¹⁰²Zr in the d5/2–s1/2–d3/2–g7/2 shell model with a Gaussian force, spin 3

¹⁰²Zr is modelled as twelve neutrons outside an inert ⁹⁰Zr core, in the finite basis of the orbits 1d5/2, 2s1/2, 1d3/2 and 0g7/2 at ε = 0, 1.2, 2 and 2.2 MeV. They interact only through the force v exp(−r₁₂²/(0.6 b)²), for oscillator orbitals of length b, with v = −48 MeV in spin singlets and 0 MeV in triplets. Bound E, the lowest of the 1,627 levels with spin I = 3.

Bounds are rounded outwards (lower ones down, upper ones up). Gaps come from the printed numbers.

Some diagonal elements of the interaction V, in MeV:
s1/2–s1/2, J = 0: −0.86
s1/2–d3/2, J = 1, 2: 0, −0.27
s1/2–g7/2, J = 3, 4: 0, −0.17
d3/2–d3/2, J = 0, 2: −0.60, −0.15
d3/2–g7/2, J = 2…5: −0.39, −0.03, −0.13, −0.01
g7/2–g7/2, J = 0, 2, 4, 6: −0.99, −0.30, −0.15, −0.08
Between J = 0 pairs in d5/2, s1/2, d3/2, g7/2, V ≈ [−0.91, −0.32, −0.74, −0.43; −0.32, −0.86, −0.26, −0.21; −0.74, −0.26, −0.60, −0.35; −0.43, −0.21, −0.35, −0.99].

Average over all determinants of (d5/2)⁶ (s1/2)² (d3/2)⁴. Pair counts times means of the unrounded V are 15·(−0.223) for d5/2–d5/2, 12·(−0.168) for d5/2–s1/2, 24·(−0.220) for d5/2–d3/2, 1·(−0.857) for s1/2–s1/2, 8·(−0.168) for s1/2–d3/2 and 6·(−0.225) for d3/2–d3/2. With Σε = 10.4, this centroid, taken without regard to spin, is −3.79.

H is the sum over 66 pairs of V + (ε₁ + ε₂)/11, whose lowest eigenvalues are at least −1.848 (J = 0), −0.954 (J = 2), −0.573 (J = 4), −0.462 (J = 0), −0.309 (J = 0) and −0.151 (J = 6). So E ≥ 66·(−1.848) ≥ −121.97. By Yang's bound one pair state holds at most 12·10/(2·20) = 3 pairs, so filling the multiplets gives E ≥ 3·(−1.848) + 15·(−0.954) + 27·(−0.573) + 3·(−0.462) + 3·(−0.309) + 15·(−0.151) ≥ −39.91.

Minimizing ⟨H⟩ over two-body density matrices that obey necessary conditions gives a lower bound. Coupled to good angular momentum, the matrix has 94 entries, with ⟨I²⟩ = 12 (which fixes the spin only on average). D, Q and G require ⟨O†O⟩ ≥ 0 for O = aa, a†a† and a†a, and T1 and T2 require ⟨O†O + OO†⟩ ≥ 0 for a†a†a† and a†a†a, in blocks labelled by the rank of O. Where a row's optimum clearly violates a block not yet imposed, one is named.
conditions | blocks, largest size | E ≥ | gap | violated eigenvalue | time
D | 7, 8 | −79.02 | 3724% | G(1): −14 | 40 ms
DQ | 14, 8 | −26.84 | 1179% | G(1): −3.0 | 80 ms
DG | 15, 13 | −4.00 | 65% | Q(0): −0.063 | 0.1 s
DQG | 22, 13 | −3.91 | 60% | T2(3/2): −0.053 | 0.1 s
+T1 | 31, 28 | −3.85 | 58% | T2(1/2): −0.026 | 0.4 s
+T2 | 41, 89 | −3.72 | 51% | – | 4 s
From above, diagonalization (9,405 states, 3 s) gives −2.67. So −3.72 ≤ E ≤ −2.67 MeV, with the lower bound from the +T2 row, whose own certificate isn't printed. Gaps to that upper bound are shares of 2.05 MeV, the depth of V's lowest eigenvalue.

In the trial state, the DQG certificate's squares make up its gap of 1.24 MeV (G 89%, Q 7%, D 4%). Of its 8 G blocks, these matter most. Listed, from unrounded values, are the lowest eigenvalue at the DQ optimum, the MeV lost if the block is dropped, its squares' value in the trial state, and the main transitions in its leading square.
block | eigenvalue | loss | value | transitions
(1) | −3.00 | 2.3 | 0.38 | 44% d3/2→d5/2, 17% g7/2→d5/2, 16% d5/2→d5/2
(3) | −3.00 | 0.51 | 0.58 | 53% g7/2→g7/2, 18% d5/2→d5/2, 16% g7/2→d3/2
(2) | −3.00 | 0.20 | 0.11 | 66% g7/2→d5/2, 13% g7/2→d3/2, 11% d3/2→d5/2
(4) | −1.76 | 0.023 | 0.02 | 76% g7/2→d5/2, 19% g7/2→s1/2

The orbits' occupations (uncertified), and the number of pairs in the fullest J = 0 state:
optimum | d5/2 | s1/2 | d3/2 | g7/2 | pairs
DQ | 3.63 | 1.00 | 2.00 | 5.37 | 17.76
DQG | 5.86 | 1.93 | 3.55 | 0.65 | 1.20
+T1 | 5.89 | 1.94 | 3.51 | 0.67 | 1.22
+T2 | 5.89 | 1.95 | 3.53 | 0.63 | 1.16
diagonalization | 5.97 | 1.96 | 2.94 | 1.13 | 1.01

The lowest level of each of these spins, with the same H, has these two lower bounds and upper bound:
I | DQG | +T2 | E ≤
0 | −4.18 | −4.08 | −4.07
1 | −4.15 | −4.05 | −1.75
2 | −4.06 | −3.92 | −2.88
3 | −3.91 | −3.72 | −2.67
4 | −3.70 | −3.45 | −2.79
5 | −3.43 | −3.11 | −2.51
6 | −3.11 | −2.69 | −2.03
Above the I = 0 level, I = 2 lies at 0.15 to 1.20, I = 4 lies at 0.62 to 1.29 and I = 3 lies at 0.35 to 1.41 MeV, and I = 1, 5 and 6 lie above it too. A mixture of the I = 0 and 6 trial states has the same ⟨I²⟩ as I = 3 and an energy of at most −3.48, so no further positivity condition could lift that spin's bound above that energy.